Bounds on ground-state correlations in the spinless t–V model on the triangular tube at n = 2/3

Spinless fermions move on an infinite one-dimensional lattice with sites A, B and C in each cell. Each cell's bonds, with the far end's cell offset in brackets, are of two types:
  α (legs): A–A(1), B–B(1), C–C(1), with t = 1
  β (rungs): A–B, A–C, B–C, with t = 2
Each site has four bonds.

  H = Σ_bonds [−t T_ij + V n_i n_j],

with T_ij = c†_i c_j + h.c. and n_i = c†_i c_i. Here V = 4. There are n = 2/3 fermions per site, or 2 per cell, and e is the ground-state energy per site. What can be proved about ⟨n(A0) n(A1)⟩ and ⟨T(A0,A1)⟩ and about other local means, in any ground state averaged over the translations and point symmetries of H? Sites are named by position, so B1 is site B of cell 1.

Bounds and proved ranges are rounded outwards (lower ends down, upper ends up), and a tiny safety margin can shift even round values. Percentages and ratios come from the printed numbers.

The state's expectation values (moments) have the given density, and obey four more kinds of constraint. Minimizing and maximizing a mean over all symmetric moments that do so is a semidefinite program, whose dual certifies the range.

Positivity: ⟨O†O⟩ ≥ 0 for every O on one bond, and for all linear combinations of the following. Operators are taken from windows: those of radius 0 to 5, counted in bonds, around the sites A0 B0 C0 A1 B1 C1 hold 6, 12, 18, 24, 30 and 36 sites. The largest supplies c_i. That of radius 4 supplies n_i; c†_i c_j; c_i c_j; ñ_i c_j. Here a pair i, j is a bond; ñ_i = n_i − ½. Adjoints are included. Positivity is also imposed for all O on the sites A0 B0 C0 A1 B1 C1. These involve 456 moments and give e ≥ 1.844.

Energy: a ground state lies below every trial state. Uncorrelated sites, filled at random, have energy 32/9. A Hartree–Fock state in a doubled cell (densities that differ by up to 0.73 on equivalent sites) gives e ≤ 2.023. Matrix-product states of bond dimension 16 and 40 give e ≤ 1.960 and 1.959. So the moments' energy is held below 1.959.

Stationarity: ⟨[H, O]⟩ = 0 for every number-conserving O. A search among O of low degree gave no independent equations with no new moments.

Stability: the state is a ground state of H − μN for some chemical potential μ, so ⟨O†[H − μN, O]⟩ ≥ 0. This is imposed for linear combinations of one-site operators from the window of radius 4. Since μ is unknown, they have to conserve N. For Hermitian O it is the sum rule ⟨[O, [H, O]]⟩ ≥ 0:
  O = n(A0) gives 4⟨T(A0,B0)⟩ + 2⟨T(A0,A1)⟩ ≥ 0.

The table has the proved ranges as constraints are added, and then as some are weakened again.
constraints | ⟨n(A0) n(A1)⟩ | ⟨T(A0,A1)⟩ | seconds
single bonds and energy | 0.3333 to 0.5488 | −0.626 to 0.667 | <0.1
positivity and energy | 0.3333 to 0.3794 | 0.043 to 0.418 | 13
+ stationarity | 0.3333 to 0.3794 | 0.043 to 0.418 | 13
+ stability | 0.3333 to 0.3794 | 0.043 to 0.418 | 13
all four, with the mean-field ceiling 2.023 | 0.3333 to 0.3948 | −0.001 to 0.448 | 11
no energy ceiling | 0.3333 to 0.6667 | −0.001 to 0.558 | 8
no energy ceiling and no stability | 0.3333 to 0.6667 | −0.558 to 0.558 | 8
For ⟨n(A0) n(A1)⟩, stationarity leaves the range as it is. With no ceiling it is 7.2 times as wide. For ⟨T(A0,A1)⟩, stationarity leaves the range as it is. With no ceiling it is 1.5 times as wide, and there stability cuts 50% of the range.

With all constraints, the proved ranges are these, beside uncertified values.
mean | bonds apart | proved range | best trial state | mean field
⟨T(A0,A1)⟩ | 1 | 0.043 to 0.418 | 0.258 | 0.236
⟨T(A0,B0)⟩ | 1 | 0.241 to 0.334 | 0.320 | 0.315
⟨T(A0,B1)⟩ | 2 | −0.205 to −0.021 | −0.131 | −0.121
⟨T(A0,A2)⟩ | 2 | −0.177 to 0.159 | 0.001 | 0.000
⟨n(A0) n(A1)⟩ | 1 | 0.3333 to 0.3794 | 0.3587 | 0.3665
⟨n(A0) n(B0)⟩ | 1 | 0.333 to 0.398 | 0.355 | 0.356
⟨n(A0) n(B1)⟩ | 2 | 0.440 to 0.506 | 0.477 | 0.473
⟨n(A0) n(A2)⟩ | 2 | 0.391 to 0.594 | 0.498 | 0.514

The ranges exclude none of the mean-field values. The energy itself is known to 7.2% of the 1.597 gained over the uncorrelated sites: 1.844 ≤ e ≤ 1.959.